Testing a local energy checked on a grid for a Hulthén potential with exponential terms

(a) A particle in three dimensions has H = −∇² + V with V = −10/(e^r − 1) − 4e^(−2r) (ħ²/2m = 1). E₀ is its lowest energy. The ground state has no node, so work among s states. On u = rψ, with u(0) = 0, H acts as −u″ + Vu. Put z = 1 − e^(−r) ∈ (0, 1), so that z′ = 1 − z and V = −10/z + 6 + 8z − 4z². Let C be the least value of Hξ/ξ at z = 1/4, 1/2 and 3/4, where ξ > 0 stands for u and has −ξ′/ξ = 6 − 2/z. Prove or refute the claim E₀ ≥ C.
(b) As in (a), with V = −16/(e^r − 1) − 4e^(−2r) (which becomes −16/z + 12 + 8z − 4z²) and −ξ′/ξ = 7 − 2/z.

Bounds are rounded outwards (lower ones down, upper ones up), and in the proof C is rounded towards E₀. Gaps and percentages come from the rounded numbers as printed.

(a) The local energy is −10/z + 6 + 8z − 4z² + (2/z² − 2/z) − (4/z² − 24/z + 36) = −2/z² + 12/z − 30 + 8z − 4z², with the values
  z = 1/4: −32 + 48 − 30 + 2 − 1/4 = −49/4
  z = 1/2: −8 + 24 − 30 + 4 − 1 = −11
  z = 3/4: −32/9 + 16 − 30 + 6 − 9/4 = −497/36
so C = −497/36 > −13.81. But at z = 1/6 it is −72 + 72 − 30 + 4/3 − 1/9 = −259/9, which is lower, so Barta's inequality with ξ does not give C.

The state u = z e^(−ar) has ⟨zⁿ⁺¹⟩/⟨zⁿ⟩ = (n + 3)/(2a + n + 3), and kinetic energy a(a + 1). So ⟨H⟩ = a(a + 1) − 10(a + 1) + 6 + 24/(2a + 3) − 24/((a + 2)(2a + 3)), which has a minimum near a = 4.61, and a = 5 gives E₀ ≤ 30 − 60 + 6 + 24/13 − 24/91 = −2040/91 < −22.41. That is less than C, so the claim is false.

A valid lower bound. For real W(r), integrating ‖u′ + Wu‖² by parts gives H = A†A + U, with A = d/dr + W and U = V + W′ − W² (it is enough to treat u that vanish near r = 0). As A†A ≥ 0, E₀ ≥ inf U, and a number lies under U if the difference can be written with no negative term. With W = a/z + b + kz, U = −(a² + a)/z² + (−2ab + a − 10)/z − 2ak − b² + k + 6 + (−2bk − k + 8)z − (k² + 4)z², and inf U is largest near a = −1.00, b = 5.55 and k = 0.217. For W = −1/z + 89/16 + 3z/16,
  W′ = 1/z² − 1/z + 3/16 − 3z/16 and W² = 1/z² − 89/(8z) + 7825/256 + 267z/128 + 9z²/256
  U = 1/(8z) − 6241/256 + 733z/128 − 1033z²/256
  z(U + 365/16) = 1/8 − 401z/256 + 733z²/128 − 1033z³/256 = (z − 1/6)²(3365/768 − 1033z/256) + 91/27648 + 19z/3072 ≥ 0
so E₀ ≥ −365/16 > −22.82.

So −22.82 ≤ E₀ ≤ −22.41, a gap of 1.8% of the binding energy. Numerically (uncertified) E₀ ≈ −22.573. On the same scale the lower bound misses it by 1.1%, and the upper by 0.72%. C ≈ −13.806 lies above the numerical E₀ by 39% of that scale.

(b) The local energy is −16/z + 12 + 8z − 4z² + (2/z² − 2/z) − (4/z² − 28/z + 49) = −2/z² + 10/z − 37 + 8z − 4z², with the values
  z = 1/4: −32 + 40 − 37 + 2 − 1/4 = −109/4
  z = 1/2: −8 + 20 − 37 + 4 − 1 = −22
  z = 3/4: −32/9 + 40/3 − 37 + 6 − 9/4 = −845/36
so C = −109/4 = −27.25. But at z = 1/8 it is −128 + 80 − 37 + 1 − 1/16 = −1345/16, which is lower, so Barta's inequality with ξ does not give C.

The state u = z e^(−ar) has ⟨zⁿ⁺¹⟩/⟨zⁿ⟩ = (n + 3)/(2a + n + 3), and kinetic energy a(a + 1). So ⟨H⟩ = a(a + 1) − 16(a + 1) + 12 + 24/(2a + 3) − 24/((a + 2)(2a + 3)), which has a minimum near a = 7.56, and a = 8 gives E₀ ≤ 72 − 144 + 12 + 24/19 − 12/95 = −5592/95 < −58.86. That is less than C, so the claim is false.

A valid lower bound. With W = a/z + b + kz, U = −(a² + a)/z² + (−2ab + a − 16)/z − 2ak − b² + k + 12 + (−2bk − k + 8)z − (k² + 4)z², and inf U is largest near a = −1.00, b = 8.52 and k = 0.171. For W = −1/z + 128/15 + 3z/20,
  W′ = 1/z² − 1/z + 3/20 − 3z/20 and W² = 1/z² − 256/(15z) + 32633/450 + 64z/25 + 9z²/400
  U = 1/(15z) − 54331/900 + 529z/100 − 1609z²/400
  z(U + 237/4) = 1/15 − 503z/450 + 529z²/100 − 1609z³/400 = (z − 1/8)²(1351/320 − 1609z/400) + 43/61440 + 5z/9216 + z²/16 ≥ 0
so E₀ ≥ −237/4 = −59.25.

So −59.25 ≤ E₀ ≤ −58.86, a gap of 0.66% of the binding energy. Numerically (uncertified) E₀ ≈ −59.061. On the same scale the lower bound misses it by 0.32%, and the upper by 0.34%. C = −27.25 lies above the numerical E₀ by 54% of that scale.